Density-matrix conditions for a 12-site piece of the triangular lattice in the attractive Hubbard model

The sites, with one orbital each, lie on a triangular grid:

   1       2   3
 4   5   6   7   8   9
      10  11      12

The 19 nearest-neighbour bonds are 2–3, 4–5–6–7–8–9, 10–11, 1–4, 1–5, 2–6, 2–7, 3–7, 3–8, 5–10, 6–10, 6–11, 7–11, 8–12 and 9–12. The Hamiltonian is H = −t Σ hᵢⱼ + U Σ nᵢ↑nᵢ↓, where hᵢⱼ = Σσ (c†ᵢσ cⱼσ + h.c.) hops along a bond. Here t = −1 and U = −2, so energies are in units of |t|.

We bound E₀, the lowest energy of this finite lattice model with 12 electrons and any spin, by minimizing ⟨H⟩ under conditions that every two-electron density matrix obeys. The dual solutions are verified in interval arithmetic.

Bounds are rounded outwards (lower ones down, upper ones up, after a tiny safety margin that can shift even round values). Gaps, gains and their percentages come from the printed numbers.

The one-electron levels are −2.085, −1.888, −1.669, −1 (three times), −0.364, −0.109, 1.155, 1.810, 2.511 and 3.639, so 12 free electrons close a shell below a gap of 0.636. The best determinant found gives E₀ ≤ −23.561 and a Lanczos vector of spin 0 over 853,776 determinants gives E₀ ≤ −24.303, a correlation energy of 0.742.

Averaged over spin rotations and the eight permutations of the sites that preserve H, the one- and two-electron density matrices have 1525 distinct entries, which fix ⟨H⟩ and are tied by ⟨Σnᵢ⟩ = 12 and ⟨c†c(Σnᵢ − 12)⟩ = 0. Condition D asks for ⟨A†A⟩ ≥ 0 for every combination A of products cc, which gives blocks of 78 singlet and 66 triplet pairs. Alone, it lets all 66 electron pairs take the ground state of two electrons with the one-body terms divided by 11. That energy is at least −2.0567 for a singlet and −0.3612 for a triplet, so E₀ ≥ 66×(−2.0567) = −135.7422. This puts 4.35 electrons in one orbital.

Q does the same for c†c†, and G for c†c less a constant, with 144 charge and 144 spin operators. T1 and T2 ask for ⟨A†A + AA†⟩ ≥ 0 with A made of ccc or of c†cc, in which three-electron terms cancel. Here their terms lie on at most two sites or on one of the 32 connected triples. Symmetry splits the blocks further.

conditions | largest block | seconds | E₀ ≥ | gap/correlation energy
DQ | 32 | 1.4 | −132.001 | 14515%
DG | 52 | 3.0 | −24.529 | 30%
DQG | 52 | 5.5 | −24.503 | 27%
DQG + T1 | 74 | 7.2 | −24.485 | 25%
DQG + T2 terms within a bond | 53 | 6.0 | −24.503 | 27%
DQG + T2 terms on any two sites | 146 | 8.2 | −24.467 | 22%
DQG + T1 + T2 | 227 | 27 | −24.393 | 12%

The optima found violate the missing conditions by these lowest eigenvalues, for A with a unit vector of coefficients over distinct products of spin orbitals.

optimum | Q (singlet, triplet) | G (charge, spin) | T1 (spin ½, 3/2) | T2 (spin ½, 3/2)
D | −2.9, −2.9 | −19, −22 | −3.4, −3.3 | −22, −22
DQ | imposed | −0.24, −5.0 | −0.50, −0.50 | −5.0, −5.0
DG | −0.059, −0.016 | imposed | −0.019, −0.0014 | −0.023, −0.013
DQG | imposed | imposed | −0.012, −0.0016 | −0.017, −0.012
DQG + T1 | imposed | imposed | imposed | −0.012, −0.0080

A most violated T2 operator at the DQG optimum has 1%, 67% and 32% of its weight on one, two and three sites. Of the 0.110 that T1 and T2 gain together, T1 alone brings 16% and T2 within bonds 0%. Taking one block out of DQG lowers its unrounded bound by 107.497 for G's spin block, 0.060 for D's singlets, 0.030 for G's charge block, 0.014 for Q's singlets, 0.006 for D's triplets and 0.002 for Q's triplets. Some of the uncertified optimal moments compare with the symmetry-averaged trial state's as follows.

moment | DQ | DQG | all five | trial state
⟨n₁⟩ | 1.000 | 1.140 | 1.144 | 1.153
⟨n₂⟩ | 1.000 | 0.677 | 0.661 | 0.638
⟨n₃⟩ | 1.000 | 0.811 | 0.807 | 0.783
⟨n₅⟩ | 1.000 | 1.062 | 1.069 | 1.083
⟨n₆⟩ | 1.000 | 1.169 | 1.174 | 1.191
⟨n₁↑n₁↓⟩ | 5.500 | 0.417 | 0.414 | 0.414
⟨n₂↑n₂↓⟩ | 5.500 | 0.196 | 0.181 | 0.163
⟨n₃↑n₃↓⟩ | 5.500 | 0.257 | 0.246 | 0.225
⟨n₅↑n₅↓⟩ | 5.500 | 0.360 | 0.348 | 0.347
⟨n₆↑n₆↓⟩ | 5.500 | 0.415 | 0.405 | 0.404
⟨h₁₄⟩ | 0.000 | −1.485 | −1.494 | −1.528
⟨h₁₅⟩ | 0.000 | −0.801 | −0.807 | −0.809
⟨h₂₃⟩ | 0.000 | −0.475 | −0.470 | −0.419
⟨h₂₆⟩ | 0.000 | −1.143 | −1.155 | −1.185
⟨h₂₇⟩ | 0.000 | −0.634 | −0.624 | −0.628
⟨S₁·S₄⟩ | 0.000 | −0.146 | −0.150 | −0.158
⟨S₁·S₅⟩ | 0.000 | −0.051 | −0.056 | −0.058
⟨S₂·S₃⟩ | 0.000 | −0.018 | −0.024 | −0.021
⟨S₂·S₆⟩ | 0.000 | −0.089 | −0.093 | −0.100
natural occupation 5 | 1.000 | 1.883 | 1.891 | 1.917
natural occupation 6 | 1.000 | 1.830 | 1.822 | 1.870
natural occupation 7 | 1.000 | 0.251 | 0.256 | 0.177
natural occupation 8 | 1.000 | 0.150 | 0.145 | 0.120

As the electron number N varies, the first three rungs give these lower bounds.

N | best determinant | trial spin | E₀ ≤ | DQ | DG | DQG | last gap/correlation energy
8 | −17.032 | 0 | −17.518 | −59.039 | −17.702 | −17.681 | 34%
9 | −18.361 | 1/2 | −18.882 | −74.954 | −19.441 | −19.418 | 103%
10 | −20.284 | 0 | −20.917 | −92.757 | −21.167 | −21.140 | 35%
11 | −21.608 | 1/2 | −22.276 | −112.042 | −22.864 | −22.832 | 83%
12 | −23.561 | 0 | −24.303 | −132.001 | −24.529 | −24.503 | 27%
13 | −24.796 | 1/2 | −25.448 | −113.343 | −25.969 | −25.892 | 68%
14 | −26.357 | 0 | −27.039 | −96.158 | −27.288 | −27.238 | 29%